⁴³Sc in Elliott's model with spin–orbit coupling: Casimir bounds

⁴³Sc is modelled as one proton and two neutrons in the pf shell, a finite basis of ten oscillator orbitals, outside ⁴⁰Ca. In MeV,
H = −0.02 Q·Q − Σl·s,
where Q = Σ √(16π/5) r²Y₂ is Elliott's quadrupole operator within the shell (oscillator length 1), and Σl·s is the spin–orbit coupling. Bound the ground-state energy E.

Bounds are rounded outwards (lower ones down, upper ones up). Gaps come from the printed numbers.

E is at least the sum of the terms' separate minima, which group theory bounds. Q·Q = 4C − 3L(L + 1) ≤ 4C, with the SU(3) Casimir C = λ² + μ² + λμ + 3λ + 3μ. The orbital symmetry is a Young diagram of 3 boxes, with at most four columns (for the four spin–isospin states). Its greatest C comes from giving its rows to orbitals (n_z, n_x, n_y) in an extreme order, with λ = Σ(n_z − n_x) and μ = Σ(n_x − n_y). For [3],
3·(3,0,0) = (9, 0, 0), so (λ, μ) = (9, 0) and C = 108.
The three diagrams are:
diagram | quanta | (λ, μ) | C | −0.08 C
[3] | (9, 0, 0) | (9, 0) | 108 | −8.64
[2 1] | 2·(3,0,0) + (2,1,0) = (8, 1, 0) | (7, 1) | 81 | −6.48
[1 1 1] | (3,0,0) + (2,1,0) + (2,0,1) = (7, 1, 1) | (6, 0) | 54 | −4.32

Next, l·s is 3/2 in f7/2, 1/2 in p3/2, −1 in p1/2 and −2 in f5/2. Filling in that order with protons and with neutrons, Σl·s ≤ [1·(3/2)] + [2·(3/2)] = 9/2. Together, E ≥ −8.64 − 1·(9/2) = −13.14 MeV.

The density-matrix conditions DQG (⟨O†O⟩ ≥ 0 for O quadratic in the nucleon operators) and T1, T2 (⟨O†O + OO†⟩ ≥ 0 for cubic O), averaged over isospin with ⟨T²⟩ ≥ 3/4, treat the terms together. The caps Q·Q ≤ 432 and Σl·s ≤ 9/2 can be added to them. Gaps to the best upper bound are shares of the quadrupole energy's cap, 8.64 MeV, and the relaxations' means are uncertified.
method | bound | gap | ⟨Q·Q⟩ | ⟨Σl·s⟩ | time
separate minima | ≥ −13.14 | 36% | – | – | –
DQG | ≥ −10.29 | 2.7% | 373.44 | 2.82 | 0.3 s
DQG, caps | ≥ −10.29 | 2.7% | 373.44 | 2.82 | 0.3 s
DQG, T1, T2 | ≥ −10.26 | 2.3% | 374.06 | 2.78 | 39 s
DQG, T1, T2, caps | ≥ −10.26 | 2.3% | 374.06 | 2.78 | 32 s
Hartree–Fock | ≤ −9.26 | – | 326.74 | 2.73 | 0.2 s
diagonalization | ≤ −10.06 | – | 377.25 | 2.52 | 20 ms

With T1 and T2, the caps add nothing to these digits. In the best trial state, the terms fall short of their caps by 0.02·(432 − 377.25) ≈ 1.10 MeV (Q·Q) and 1·(4.5 − 2.52) ≈ 1.98 MeV (Σl·s). In all, −10.26 ≤ E ≤ −10.06 MeV, with the lower bound from the row for DQG, T1 and T2, whose own certificate isn't printed. Since no other term can pass its cap, the ground state has ⟨Q·Q⟩ ≥ (10.06 − 1·(9/2))/0.02 ≥ 278.